Weighted clusters for the spin-1/2 Heisenberg model on the bilayer Union Jack lattice, J = (0.8, −1, 0.3, 0.4)

Spins 1/2 sit on the infinite bilayer Union Jack lattice. Its 2D cell has four sites (A1, A2, B1, B2), and A1(1,0) is A1 shifted by (1,0) cells. Each cell's 14 bonds form four symmetry classes:
class 1, J₁ = 0.8: A1–A1(1,0), A1–A1(0,1), A2–A2(1,0), A2–A2(0,1) (in a layer, making separate nets)
class 2, J₂ = −1: A1–B1, A1–B1(−1,0), A1–B1(0,−1), A1–B1(−1,−1), A2–B2, A2–B2(−1,0), A2–B2(0,−1), A2–B2(−1,−1) (in a layer, making separate nets)
class 3, J₃ = 0.3: A1–A2 (rungs, making dimers)
class 4, J₄ = 0.4: B1–B2 (rungs, making dimers)
H = Σ J Sᵢ·Sⱼ counts each bond once, with ħ = 1. Bound the ground-state energy per site, e.

Bounds are rounded outwards (lower ones down, upper ones up). Unless stated otherwise, gaps and percentages come from the printed numbers.

Let c₁, c₂, c₃, c₄ be the means of ⟨S·S⟩ over each class. Then e = 0.8 c₁ − 2c₂ + 0.075 c₃ + 0.1 c₄. Adding angular momenta shows −c₂ ≥ −1/4 on a bond, c₄ ≥ −3/4 on a bond, 4c₁ ≥ −3/2 on a four-arm star (A1, A1(1,0), A1(−1,0), A1(0,1), A1(0,−1)) and 4c₁ + c₃ ≥ −7/4 on a five-arm star (A1, A2, A1(1,0), A1(−1,0), A1(0,1), A1(0,−1)). Multiplying by 2, 0.1, 0.125 and 0.075 and summing gives e ≥ −0.8938.

Any state bounds e from above. These repeat a unit along the given cell vectors, perhaps with commuting or disjoint gates on top, so that interval arithmetic can evaluate them on the infinite lattice.
optimized unit | repeated by | e ≤
eight unentangled spins | (1,1) (1,−1) | −0.4 + 10⁻⁶
eight spins with 28 commuting gates exp(−iθSᶻSᶻ), one a bond, in local axes | (1,1) (1,−1) | −0.4278
one 16-site cluster | (2,0) (0,2) | −0.4209
one 16-site cluster joined by two 4-site gates | (2,0) (0,2) | −0.4330

For Anderson's cluster bound, spread one cell's total couplings, 3.2 for c₁, −8 for c₂, 0.3 for c₃ and 0.4 for c₄, over the matching terms in a cluster, to make an operator W. Averaged over its symmetry copies, ⟨W⟩ = 4e in the ground state, so e ≥ λ/4 for its lowest eigenvalue λ. The weights can be tuned, and other terms added with weights that cancel over equivalent places, since neither changes that average. These are six of 45 clusters tried with tuned weights, each the best trade-off of bound and simplicity in its size range, except III, picked as a weaker contrast:
I, B1 with its five neighbours and one further site: B1, A1, A1(1,1), A1(1,0), A1(0,1), B2, A2
II, a triangle with six of its 14 neighbours: A1, B1, A1(0,1), B1(−1,0), B2, A2, A2(0,1), A1(1,0), A1(1,1)
III, a class-4 bond with its eight neighbours: B1, B2, A1, A2, A1(1,0), A1(0,1), A2(1,0), A2(0,1), A1(1,1), A2(1,1)
IV, a triangle with eight of its 14 neighbours: A1, B1, A1(0,1), B1(−1,0), B2, A2, A2(0,1), A1(1,0), A1(1,1), A1(−1,0), A1(−1,1)
V, a class-2 bond with nine of its ten neighbours and two further sites: A1, B1, A2, B2, A1(1,1), A1(1,0), A1(0,1), B1(−1,0), B1(0,−1), A1(−1,0), A1(0,−1), A1(1,−1), A1(−1,1)
VI, a class-2 bond with its ten neighbours and four further sites: A1, B1, A2, B2, A1(1,1), A1(1,0), A1(0,1), B1(−1,−1), B1(−1,0), B1(0,−1), A1(−1,0), A1(0,−1), A1(−1,−1), B2(−1,−1), A1(1,−1), A1(−1,1)

The table has certified lower bounds on e, with the number of free weights in brackets. The gap is from a row's best bound to the best trial state's energy, relative to that energy's magnitude, 0.4330.
cluster | sites | bonds by class | equal weights | tuned weights | added pair terms | added four-site terms | gap | seconds
I | 7 | 4+5+1+1 | −0.5767 | −0.5202 (4) | −0.5152 (8) | −0.5138 (25) | 19% | 0.1
II | 9 | 5+8+2+1 | −0.5504 | −0.5112 (6) | −0.5108 (10) | −0.5087 (71) | 17% | 0.8
III | 10 | 8+8+4+1 | −0.5136 | none free | none free | none free | 19% | 0.2
IV | 11 | 8+10+2+1 | −0.5218 | −0.4928 (9) | −0.4894 (17) | not run | 13% | 0.5
V | 13 | 10+13+1+1 | −0.5362 | −0.4847 (11) | −0.4790 (29) | not run | 11% | 4
VI | 16 | 12+18+1+2 | −0.5370 | −0.4770 (8) | −0.4701 (26) | not run | 8.6% | 24
On VI, tuned weights close 58% of the gap from −0.5370 and added pair terms 6.6%. The 9 sites of II beat the 10 of III by 0.0049.

Number the sites of VI from 1 to 16. Each row's terms share its weight evenly.
for | terms | equal weight | mean in a ground state of that W | tuned weight
c₁ | 1–6, 1–7, 1–11, 1–12 | 16/15 | −0.034 | 2.18
c₁ | 5–6, 5–7, 11–13, 12–13 | 16/15 | −0.380 | 0.6
c₁ | 6–15, 7–16, 11–16, 12–15 | 16/15 | −0.363 | 0.42
c₂ | 1–2, 1–8 | −8/9 | 0.197 | −1.73
c₂ | 1–9, 1–10 | −8/9 | 0.192 | −1.07
c₂ | 2–5, 8–13 | −8/9 | 0.030 | −0.87
c₂ | 2–6, 2–7, 8–11, 8–12 | −16/9 | 0.101 | −2.38
c₂ | 3–4, 3–14 | −8/9 | 0.228 | 0.01
c₂ | 6–10, 7–9, 9–11, 10–12 | −16/9 | 0.116 | −1.46
c₂ | 9–16, 10–15 | −8/9 | 0.034 | −0.5
c₃ | 1–3 | 0.3 | −0.438 | 0.3
c₄ | 2–4, 8–14 | 0.4 | −0.493 | 0.4
Equal weights let c₂ be 0.030 on 2–5 but 0.228 on the equivalent 3–4. Tuning gives these two terms the weights −0.44 and 0.0050, and both means become 0.096 in a mixture of the tuned W's lowest states. For total Sᶻ = 1, 2, 3, 4, 5, W's lowest levels are −1.9080, −1.9080, −1.9080, −1.8730, −1.7977, and no other sector goes below the least of them. With these rounded weights, interval Cholesky factorization proves W ≥ −1.9080, so e ≥ −0.4770.

That optimum still tells apart operators that the lattice makes equivalent. Added terms equalize the sets (a), (b) and (c) in turn, each the best of up to four tried, using nine of the 18 further free weights.
set | added terms | mean just before its turn | weight
(a) | S·S on 2–11, 2–12, 6–8, 7–8 | 0.027 | −0.2
(a) | S·S on 2–15, 2–16, 8–15, 8–16 | 0.036 | −0.15
(a) | S·S on 5–9, 5–10, 9–13, 10–13 | 0.070 | 0.19
(a) | S·S on 6–9, 7–10, 9–12, 10–11 | 0.067 | 0.16
(b) | S·S on 1–4, 1–14 | −0.098 | 0.22
(b) | S·S on 2–3, 3–8 | −0.127 | 0.07
(b) | S·S on 3–9, 3–10 | −0.119 | 0.03
(b) | S·S on 4–5, 13–14 | −0.134 | −0.16
(b) | S·S on 4–6, 4–7, 11–14, 12–14 | −0.137 | −0.16
(c) | S·S on 2–8 | 0.128 | −0.13
(c) | S·S on 4–14 | 0.151 | 0.08
(c) | S·S on 9–10 | 0.214 | 0.05
The twelve earlier weights are now 2.23, 0.63, 0.34, −1.7, −0.9, −1.31, −2.94, 0.15, −1.03, −0.27, 0.3, 0.4. With this rounding, W ≥ −1.8896, so e ≥ −0.4724, a gain of 0.0046. With unrounded weights, the three steps bring 51%, 27% and 22% of the gain. The table's −0.4701 comes from a separate certificate, with all 26 free weights tuned to seven decimals.

The best lower bound is the table's entry for VI with added pair terms, whose certificate isn't printed. So −0.4701 ≤ e ≤ −0.4330, which is 0.0330 to 0.0701 below the unentangled state's −0.4. Diagonalizing 20 sites with periods (2,−1) (1,2) gives an uncertified −0.3838, which the upper bound rules out for the infinite lattice.
uncertified mean | optimum of cluster VI | best trial state | difference × coefficient in e
c₁ | −0.2462 | −0.1685 | 0.0622
c₂ | 0.0987 | 0.1202 | −0.0430
c₃ | −0.3269 | −0.2712 | 0.0042
c₄ | −0.5120 | −0.3743 | 0.0138
The last column adds up to 0.0372, which differs from cluster VI's gap of 0.0371 owing to rounding.

Retuning cluster V, without added terms, at other values of J₄ gives these bounds, beside its uncertified means:
J₄ | e ≥ | c₁ | c₂ | c₃ | c₄
−0.2 | −0.4450 | −0.24 | 0.11 | −0.36 | 0.21
0 | −0.4358 | −0.23 | 0.11 | −0.37 | −0.32
0.2 | −0.4577 | −0.23 | 0.11 | −0.37 | −0.51
0.6 | −0.5143 | −0.27 | 0.09 | −0.35 | −0.61
0.8 | −0.5456 | −0.29 | 0.08 | −0.34 | −0.64
1.2 | −0.6111 | −0.31 | 0.07 | −0.32 | −0.67
Used as a trial state at another J₄, the original ground state has energy e + (0.25 c₄)(J₄ − 0.4), which can't be below that row's bound. Since e ≤ −0.4330, J₄ = 0 gives c₄ ≤ (−0.4358 + 0.4330)/(−0.1) ≤ 0.028.